Lattice gas on the hcp lattice, with a hard core, V₂, V₃ and V₄

The infinite hcp lattice consists of the integer points (x, y, z) with x − y ≡ 0 mod 3 for even z and x − y ≡ 1 mod 3 for odd z, with metric R² = x² + xy + y² + 2z². Each site has an occupation n = 0 or 1, and H = Σ V nᵢnⱼ, counting each pair once, with couplings labelled by symmetry class. No two particles may form a pair of class 1 or 1′.

class | R² | example | pairs per site
1 | 3 | (0,0,0) to (1,1,0), Δz = 0 | 3
1′ | 3 | (0,0,0) to (1,0,1), Δz = ±1 | 3
2 | 6 | (0,0,0) to (0,2,1) | 3
3 | 8 | (0,0,0) to (0,0,2) | 1
4 | 9 | (0,0,0) to (2,1,1), Δz = ±1 | 6

Bound the least energy per site E₀ at each density θ from 0 to close packing, for (V₂, V₃, V₄) = (3, −2, −3), (4, −1, 4), (2, 1, 2), (20, 13, 2), (8, 3, −1), (10, 1, 5) and (20, 9, −16).

With spatial averages θ = ⟨n⟩ and P = ⟨nᵢnⱼ⟩, the energy per site is E = 3V₂P₂ + V₃P₃ + 6V₄P₄. An inequality that holds in every state of a small cluster can be averaged over all the cluster's symmetry images. That makes it a linear constraint on these moments in any configuration, periodic or not. Below, a, b, c, … are the values on a cluster's sites, in order, and brackets give the classes of their pairs. Coexisting domains of two structures attain the chord between their points (θ, E). Kanamori's method proves a chord to be E₀ by writing E minus the chord as a sum of nonnegative terms.

For (3, −2, −3), E = 9P₂ − 2P₃ − 18P₄. A search of periodic cells suggests these structures, with moments (θ, P₂, P₃, P₄):
I: the empty lattice; (0, 0, 0, 0); E = 0
II: particles only where 4x − y ≡ 0, 7 mod 18 (12-site cell, space group P2₁/m); (1/6, 0, 1/6, 1/12); E = −11/6
III: particles only where y + 2z ≡ 0 mod 4 (8-site cell, space group Pmmn); (1/4, 1/6, 1/4, 1/12); E = −1/2

On the pair a (0,0,0), b (0,0,2) [in class 3], L₁ = ⟨b(1−a)⟩ = θ − P₃ ≥ 0.
On the tetrahedron a (0,0,0), b (0,3,0), c (1,0,1), d (−1,1,1) [ac, ad, cd excluded; bc, bd in class 4; ab in a further class 4′, with R² = 9], the integer N = a−b+c+d has ⟨N⟩ = 2θ and ⟨N²⟩ = 4θ − 4P₄ − 2P₄′, so N(N−1) ≥ 0 gives θ − 2P₄ − P₄′ ≥ 0. On the tetrahedron a (2,−1,0), b (0,0,0), c (3,0,0), d (0,2,1) [ab, ac excluded; bd in 2; ad, cd in 4; bc in 4′], N = a+b+c−d has ⟨N⟩ = 2θ and ⟨N²⟩ = 4θ − 2P₂ − 4P₄ + 2P₄′, so N(N−1) ≥ 0 gives θ − P₂ − 2P₄ + P₄′ ≥ 0. Adding these two cancels P₄′ and leaves L₂ = 2θ − P₂ − 4P₄ ≥ 0.
Chord I–II is exact, as E + 11θ = 2L₁ + (9/2)L₂ + (27/2)P₂ ≥ 0.
On the regular octahedron a (0,0,0), b (1,1,0), c (−1,2,0), d (1,0,1), e (−1,1,1), f (0,2,1) [ab, ac, ad, ae, bc, bd, bf, ce, cf, de, df, ef excluded; af, be, cd in 2], N = a+b+c+d+e+f has ⟨N⟩ = 6θ and ⟨N²⟩ = 6θ + 6P₂, so (N−1)(N−2) ≥ 0 gives L₃ = 1 − 6θ + 3P₂ ≥ 0.
Chord II–III is exact, as E − (16θ − 9/2) = 2L₁ + (9/2)L₂ + (9/2)L₃ ≥ 0.
On the regular tetrahedron a (2,−1,0), b (0,0,0), c (1,1,0), d (1,0,1) [all pairs excluded], only one particle fits, so L₄ = 1 − 4θ ≥ 0.
Also 1/4 − θ = (1/4)L₄, so III is close-packed.

So at chemical potential μ the ground state has θ = 1/6 for −11 < μ < 16. A linear program at fixed θ also bounds E₀, starting from the range that the one-site moment leaves each term alone (Fréchet's inequalities). The table gives its bound at the θ of II and III as larger clusters are admitted, and the worst gap there, relative to |E| = 11/6 of II.

θ | 1/6 | 1/4 | gap
each term alone (Fréchet) | −10/3 | −5 | 245%
plus L on ≤ 4 sites | −11/6 | −11/4 | 123%
plus L on ≤ 6 sites | −11/6 | −1/2 | 0

For (4, −1, 4), E = 12P₂ − P₃ + 24P₄. The candidates are:
I: θ = 0, E = 0
IV: particles only where 2x + 3z ≡ 1 mod 6 (6-site cell, space group P-62m); (1/6, 0, 1/6, 0); E = −1/6
V: particles only at (0,0,0), (0,2,1), with periods (0,0,2), (2,2,0), (−2,4,0) (8-site cell, D0₁₉ order); (1/4, 1/4, 1/4, 0); E = 11/4

Chord I–IV is exact, as E + θ = L₁ + 12P₂ + 24P₄ ≥ 0.
On a (0,0,0), b (1,1,0), c (−1,2,0), d (1,0,1), e (2,1,1), f (0,2,1) [ab, ac, ad, bc, bd, be, bf, cf, de, df, ef excluded; af, cd in 2; ae, ce in 4], N = a+b+c+d+e+f has ⟨N⟩ = 6θ and ⟨N²⟩ = 6θ + 4P₂ + 4P₄, so (N−1)(N−2) ≥ 0 gives L₅ = 1 − 6θ + 2P₂ + 2P₄ ≥ 0.
Chord IV–V is exact, as E − (35θ − 6) = L₁ + 6L₅ + 12P₄ ≥ 0.
So θ = 1/6 for −1 < μ < 35. At θ = 1/4 the linear program's bound, with Fréchet's inequalities always kept, drops from 11/4 to 7/4 without L₅. No other single L matters there.

For (2, 1, 2), E = 6P₂ + P₃ + 12P₄. The candidates are:
I: θ = 0, E = 0
VI: particles only where 2x − z ≡ 0 mod 6 (6-site cell, space group R32); (1/6, 0, 0, 0); E = 0
V: θ = 1/4, E = 7/4

Chord I–VI is exact, as E = 6P₂ + P₃ + 12P₄ ≥ 0.
On a (0,0,0), b (1,1,0), c (−1,2,0), d (0,−1,1), e (1,0,1), f (−1,1,1), g (0,2,1), k (0,0,2), add these lines, whose means follow the arrows:
  −(a + b + c + d + e + f) → −6θ
  bf + ce − gk → P₂
  ak → P₃
  bd + cd → 2P₄
Over 20 allowed states the least sum is −1, so L₆ = 1 − 6θ + P₂ + P₃ + 2P₄ ≥ 0.
Chord VI–V is exact, as E − (21θ − 7/2) = (5/2)L₅ + L₆ + 5P₄ ≥ 0.
So θ = 1/6 for 0 < μ < 21. At θ = 1/4 the linear program's bound drops from 7/4 to 3/2 without L₆. No other single L matters there.

For (20, 13, 2), E = 60P₂ + 13P₃ + 12P₄. The candidates are:
I: θ = 0, E = 0
VI: θ = 1/6, E = 0
VII: particles only where 2x − z ≡ 0 mod 5 (10-site cell, space group C2/c); (1/5, 1/15, 0, 1/15); E = 24/5
III: θ = 1/4, E = 57/4

Chord I–VI is exact, as E = 60P₂ + 13P₃ + 12P₄ ≥ 0.
Chord VI–VII is exact, as E − (144θ − 24) = 18L₃ + 6L₆ + 7P₃ ≥ 0.
On the triangular bipyramid a (1,0,−1), b (2,−1,0), c (0,0,0), d (1,1,0), e (1,0,1) [ab, ac, ad, bc, bd, be, cd, ce, de excluded; ae in 3], N = a+b+c+d+e has ⟨N⟩ = 5θ and ⟨N²⟩ = 5θ + 2P₃, so (N−1)(N−2) ≥ 0 gives L₇ = 1 − 5θ + P₃ ≥ 0.
On a (1,0,−1), b (2,1,−1), c (0,2,−1), d (2,−1,0), e (0,0,0), f (3,0,0), g (1,1,0), k (−1,2,0), l (2,2,0), m (0,3,0), o (1,0,1), p (−1,1,1), r (2,1,1), s (0,2,1), add:
  −2r − 7(e + k) − 8(g + o + p + s) → −48θ
  8gp + 7(es + ko) − (ak + ce) − 2(bd + bm + dr + mr) → 12P₂
  2br + ao + cs → 4P₃
  3(dp + mp) + 2(ds + er + kr + mo) − (am + cd) → 12P₄
  2pr + dk + em − 2(dl + fm) → 0, in class 4′
Over 144 allowed states the least sum is −8, so L₈ = 2 − 12θ + 3P₂ + P₃ + 3P₄ ≥ 0.
Chord VII–III is exact, as E − (189θ − 33) = 16L₃ + 9L₇ + 4L₈ ≥ 0.
So θ = 1/6 for 0 < μ < 144 and θ = 1/5 for 144 < μ < 189.

For (8, 3, −1), E = 24P₂ + 3P₃ − 6P₄. The candidates are:
I: θ = 0, E = 0
VIII: particles only where 5x + y − 3z ≡ 0, 14 mod 24 (16-site cell, space group C2/c); (1/8, 0, 0, 1/24); E = −1/4
VI: θ = 1/6, E = 0
VII: θ = 1/5, E = 6/5
III: θ = 1/4, E = 17/4

On a (2,−1,0), b (0,0,0), c (1,1,0), d (−1,2,0), e (0,−1,1), f (−1,1,1), g (2,1,1), k (0,2,1), l (0,0,2), m (1,1,2), o (−1,2,2), add:
  2a + e + g → 4θ
  2(fm + kl) → 4P₂
  2do + bl + cm → 4P₃
  −(bg + ce + de + dg + em + eo + gl + go) − 2(af + ak) → −12P₄
  bo + co + dl + dm − 2(al + am) → 0, in a further class 5, with R² = 11
Over 78 allowed states the least sum is 0, so L₉ = θ + P₂ + P₃ − 3P₄ ≥ 0.
Chord I–VIII is exact, as E + 2θ = 2L₉ + 22P₂ + P₃ ≥ 0.
On a (0,0,0), b (1,1,0), c (−1,2,0), d (0,3,0), e (1,0,1), f (−1,1,1), g (0,2,1), k (0,0,2), l (1,1,2), m (−1,2,2), add:
  3d − (a + b + c + e + f + g + k + l + m) → −6θ
  4(em + fl) + ag + bf + ce + gk → 12P₂
  ak + bl + cm → 3P₃
  −3(de + df) → −6P₄
  al + am + bk + bm + ck + cl − 3(dl + dm) → 0, in class 5
Over 40 allowed states the least sum is −1, so L₁₀ = 1 − 6θ + 12P₂ + 3P₃ − 6P₄ ≥ 0.
Chord VIII–VI is exact, as E − (6θ − 1) = L₁₀ + 12P₂ ≥ 0.
On a (1,0,−1), b (2,1,−1), c (0,2,−1), d (2,−1,0), e (0,0,0), f (3,0,0), g (1,1,0), k (−1,2,0), l (2,2,0), m (0,3,0), o (3,−1,1), p (1,0,1), r (−1,1,1), s (2,1,1), t (0,2,1), u (1,3,1), add:
  −(d + e + f + k + l + m) − 4(o + p + r + s + t + u) − 6g → −36θ
  4(go + gr + gu) + 2(ds + et + fp + kp + lt + ms) + af + ak + bd + bm + ce + cl → 30P₂
  2(ap + bs + ct) → 6P₃
  dr + eo + fu + ku + lo + mr − (dt + es + ft + ks + lp + mp) − 2(al + am + be + bk + cd + cf) → −12P₄
  2(ot + pu + rs) − (dk + dl + ef + em + fm + kl) → 0, in class 4′
  ao + ar + bo + bu + cr + cu − (as + at + bp + bt + cp + cs) → 0, in class 5
  2(or + ou + ru) − 2(dm + el + fk) → 0, in a further class 6, with R² = 12
Over 252 allowed states the least sum is −6, so L₁₁ = 1 − 6θ + 5P₂ + P₃ − 2P₄ ≥ 0.
Chord VI–VII is exact, as E − (36θ − 6) = 3L₃ + 3L₁₁ ≥ 0.
On a (1,0,−1), b (0,2,−1), c (2,−1,0), d (0,0,0), e (3,0,0), f (2,2,0), g (1,0,1), k (0,2,1), add:
  b + e + f + k → 4θ
  −(ae + bd + bf + dk + eg + fk) → −6P₂
  ag + bk → 2P₃
  −(af + bc + be + ck + ek + fg) → −6P₄
Over 47 allowed states the least sum is 0, so L₁₂ = 2θ − 3P₂ + P₃ − 3P₄ ≥ 0.
Chord VII–III is exact, as E − (61θ − 11) = 10L₃ + L₇ + 2L₁₂ ≥ 0.
So θ = 1/8 for −2 < μ < 6, θ = 1/6 for 6 < μ < 36 and θ = 1/5 for 36 < μ < 61.

For (10, 1, 5), E = 30P₂ + P₃ + 30P₄. The candidates are:
I: θ = 0, E = 0
VI: θ = 1/6, E = 0
III: θ = 1/4, E = 31/4

Chord I–VI is exact, as E = 30P₂ + P₃ + 30P₄ ≥ 0.
Chord VI–III is exact, as E − (93θ − 31/2) = (27/2)L₅ + L₈ ≥ 0.
So θ = 1/6 for 0 < μ < 93.

For (20, 9, −16), E = 60P₂ + 9P₃ − 96P₄. The candidates are:
I: θ = 0, E = 0
II: θ = 1/6, E = −13/2
VII: θ = 1/5, E = −12/5
III: θ = 1/4, E = 17/4

On a (1,0,−1), b (2,1,−1), c (0,2,−1), d (2,−1,0), e (0,0,0), f (3,0,0), g (−1,2,0), k (2,2,0), l (0,3,0), m (3,−1,1), o (1,0,1), p (−1,1,1), r (2,1,1), s (0,2,1), t (1,3,1), add:
  d + e + f + g + k + l + o + r + s → 9θ
  af + ag + bd + bl + ce + ck → 6P₂
  ao + br + cs → 3P₃
  −(ak + al + be + bg + cd + cf + dp + em + ft + gt + km + lp) − 2(ds + er + fs + gr + ko + lo) → −24P₄
  am + ap + bm + bt + cp + ct − (ar + as + bo + bs + co + cr) → 0, in class 5
Over 244 allowed states the least sum is 0, so L₁₃ = 3θ + 2P₂ + P₃ − 8P₄ ≥ 0.
Chord I–II is exact, as E + 39θ = 6L₂ + 9L₁₃ + 48P₂ ≥ 0.
On a (2,−1,0), b (0,0,0), c (3,0,0), d (1,1,0), e (−1,2,0), f (2,2,0), g (0,3,0), k (2,−2,1), l (0,−1,1), m (1,0,1), o (4,0,1), p (2,1,1), r (0,2,1), s (3,2,1), t (−2,3,1), u (−1,4,1), v (2,−1,2), w (0,0,2), β (3,0,2), γ (1,1,2), ζ (−1,2,2), η (2,2,2), κ (0,3,2), add:
  2(k + l + o + s + t + u) − (a + b + c + d + e + f + g + v + w + β + γ + ζ + η + κ) → −2θ
  2dγ → 2P₃
  −(ao + bt + ck + dk + dl + do + ds + dt + du + el + fu + gs + kβ + kγ + lγ + lζ + ov + oγ + sγ + sκ + tw + tγ + uγ + uη) → −24P₄
  ae + af + bc + bg + cg + ef + vζ + vη + wβ + wκ + βκ + ζη − 2(kp + lr + mo + mt + pu + rs) → 0, in class 4′
  ag + bf + ce + vκ + wη + βζ − 2(ko + lt + su) → 0, in class 6
Over 3,991 allowed states the least sum is −2, so L₁₄ = 1 − θ + P₃ − 12P₄ ≥ 0.
Chord II–VII is exact, as E − (123θ − 27) = 18L₃ + (6/5)L₁₁ + (39/5)L₁₄ ≥ 0.
Chord VII–III is exact, as E − (133θ − 29) = 20L₃ + L₇ + 8L₁₄ ≥ 0.
So θ = 1/6 for −39 < μ < 123 and θ = 1/5 for 123 < μ < 133.

The searches whose results were kept took 1 s, with candidate clusters and inequalities already listed.